Rotating before bounding: an Ising–XXZ model on a triangle with a tail

Each site has a spin ½ with Pauli matrices X, Y, Z, and a string is a product of these. Enclose the lowest eigenvalue E₀ of
  (a) H = Z₁Z₂ + 2Z₁Z₃ + 2Z₂Z₃ + 2Z₃Z₄ + 4X₁X₃ + 4Y₁Y₃
  (b) H = Z₁Z₂ + Z₁Z₃ + Z₂Z₃ + Z₃Z₄ + 3X₂X₃ + 3Y₂Y₃
  (c) H = −Z₁Z₂ + Z₁Z₃ + Z₂Z₃ − Z₃Z₄ + 3X₁X₃ + 3Y₁Y₃

Bounds, including intermediate ones, are rounded outwards (lower ones down, upper ones up). Percentages come from the rounded numbers as printed.

(a) A sum Σ aP of mutually anticommuting strings squares to Σ a², so it is at least −√(Σ a²). Splitting the terms into such groups,
  4X₁X₃ + 2Z₂Z₃ ≥ −√(16 + 4) = −2√5
  4Y₁Y₃ + 2Z₃Z₄ ≥ −√(16 + 4) = −2√5
  Z₁Z₂ + 2Z₁Z₃ ≥ −3 (term by term)
and E₀ ≥ −3 − 4√5 ≥ −11.9443.

A unitary U = exp(iθG/2) keeps the spectrum but changes this bound, so G and θ can be chosen to improve it. A string P that anticommutes with G becomes U†PU = cP + i·sPG, where c = cos θ and s = sin θ. G = Y₁Z₂X₃ with c = 0.96, s = 0.28 sends
  Z₁Z₂ → 0.96Z₁Z₂ + 0.28X₁X₃, 2Z₂Z₃ → 1.92Z₂Z₃ − 0.56Y₁Y₃, 2Z₃Z₄ → 1.92Z₃Z₄ − 0.56Y₁Z₂Y₃Z₄, 4X₁X₃ → 3.84X₁X₃ − 1.12Z₁Z₂, 4Y₁Y₃ → 3.84Y₁Y₃ + 1.12Z₂Z₃
and gives H′ = −0.16Z₁Z₂ + 4.12X₁X₃ + 2Z₁Z₃ + 3.04Z₂Z₃ + 3.28Y₁Y₃ + 1.92Z₃Z₄ − 0.56Y₁Z₂Y₃Z₄.

Grouping again,
  −0.16Z₁Z₂ − 0.56Y₁Z₂Y₃Z₄ ≥ −0.583
  4.12X₁X₃ + 3.04Z₂Z₃ ≥ −5.121
  2Z₁Z₃ ≥ −2
  3.28Y₁Y₃ + 1.92Z₃Z₄ ≥ −3.801
so E₀ ≥ −11.505.

For an upper bound, use the original H and take these blocks side by side (unnormalized, with Z = 1 on ↑):
  3|↑↑↓⟩ − 2|↓↑↑⟩ on sites 1, 2 and 3, with ⟨Z₃⟩ = ⟨Z₂Z₃⟩ = −5/13, ⟨X₁X₃⟩ = ⟨Y₁Y₃⟩ = −12/13, ⟨Z₁Z₂⟩ = 5/13, ⟨Z₁Z₃⟩ = −1
  |↑⟩ on site 4, with ⟨Z₄⟩ = 1
A term's mean is the product of its parts' means in the blocks. This gives ⟨H⟩ = 5/13 + 2·(−1) + 2·(−5/13) + 2·(−5/13) + 4·(−12/13) + 4·(−12/13) = −137/13 ≤ −10.5384.

Hence −11.505 ≤ E₀ ≤ −10.5384, a gap of 9.2% of the trial energy's depth below the spectrum's mean (at 0). Numerically (uncertified) E₀ ≈ −10.5440, so the lower bound has over 99% of the slack.

(b) Grouping the terms,
  3X₂X₃ + Z₁Z₃ ≥ −√(9 + 1) = −√10
  3Y₂Y₃ + Z₃Z₄ ≥ −√(9 + 1) = −√10
  Z₁Z₂ + Z₂Z₃ ≥ −2 (term by term)
and E₀ ≥ −2 − 2√10 ≥ −8.3246.

G = Z₁Y₂X₃ with c = 0.96, s = −0.28 sends
  Z₁Z₂ → 0.96Z₁Z₂ − 0.28X₂X₃, Z₁Z₃ → 0.96Z₁Z₃ + 0.28Y₂Y₃, Z₃Z₄ → 0.96Z₃Z₄ + 0.28Z₁Y₂Y₃Z₄, 3X₂X₃ → 2.88X₂X₃ + 0.84Z₁Z₂, 3Y₂Y₃ → 2.88Y₂Y₃ − 0.84Z₁Z₃
and gives H′ = 1.8Z₁Z₂ + 2.6X₂X₃ + 0.12Z₁Z₃ + 3.16Y₂Y₃ + Z₂Z₃ + 0.96Z₃Z₄ + 0.28Z₁Y₂Y₃Z₄.

Grouping again,
  1.8Z₁Z₂ + 3.16Y₂Y₃ ≥ −3.637
  2.6X₂X₃ + 0.96Z₃Z₄ ≥ −2.772
  0.12Z₁Z₃ + 0.28Z₁Y₂Y₃Z₄ ≥ −0.305
  Z₂Z₃ ≥ −1
so E₀ ≥ −7.714.

For an upper bound, use the rotated H and take the uniform mixture with X₂X₃ = Y₂Y₃ = Z₁Y₂Y₃Z₄ = −1. Only products of the fixed strings have nonzero means, so ⟨Z₁Z₂⟩ = ⟨Z₁Z₃⟩ = ⟨Z₃Z₄⟩ = 0, ⟨Z₂Z₃⟩ = −1. This gives ⟨H′⟩ = 2.6·(−1) + 3.16·(−1) − 1 + 0.28·(−1) = −7.04.

Hence −7.714 ≤ E₀ ≤ −7.04, a gap of 9.6% of the trial energy's depth below the spectrum's mean (at 0). Numerically E₀ ≈ −7.0828, so the lower bound has 94% of the slack.

(c) Grouping the terms,
  3X₁X₃ + Z₂Z₃ ≥ −√(9 + 1) = −√10
  3Y₁Y₃ − Z₃Z₄ ≥ −√(9 + 1) = −√10
  −Z₁Z₂ + Z₁Z₃ ≥ −2 (term by term)
and E₀ ≥ −2 − 2√10 ≥ −8.3246.

G = Y₁Z₂X₃ with c = 0.96, s = −0.28 sends
  −Z₁Z₂ → −0.96Z₁Z₂ + 0.28X₁X₃, Z₂Z₃ → 0.96Z₂Z₃ + 0.28Y₁Y₃, −Z₃Z₄ → −0.96Z₃Z₄ − 0.28Y₁Z₂Y₃Z₄, 3X₁X₃ → 2.88X₁X₃ + 0.84Z₁Z₂, 3Y₁Y₃ → 2.88Y₁Y₃ − 0.84Z₂Z₃
and gives H′ = −0.12Z₁Z₂ + 3.16X₁X₃ + Z₁Z₃ + 0.12Z₂Z₃ + 3.16Y₁Y₃ − 0.96Z₃Z₄ − 0.28Y₁Z₂Y₃Z₄.

Grouping again,
  −0.12Z₁Z₂ + 3.16X₁X₃ ≥ −3.163
  Z₁Z₃ ≥ −1
  0.12Z₂Z₃ − 0.28Y₁Z₂Y₃Z₄ ≥ −0.305
  3.16Y₁Y₃ − 0.96Z₃Z₄ ≥ −3.303
so E₀ ≥ −7.771.

For an upper bound, use the rotated H and take the uniform mixture with X₁X₃ = Y₁Y₃ = −1, Y₁Z₂Y₃Z₄ = 1. Then ⟨Z₁Z₂⟩ = ⟨Z₂Z₃⟩ = ⟨Z₃Z₄⟩ = 0, ⟨Z₁Z₃⟩ = −1. This gives ⟨H′⟩ = 3.16·(−1) − 1 + 3.16·(−1) − 0.28 = −7.6.

Hence −7.771 ≤ E₀ ≤ −7.6, a gap of 2.3% of the trial energy's depth below the spectrum's mean (at 0). Numerically E₀ ≈ −7.7082, so the upper bound has 63% of the slack.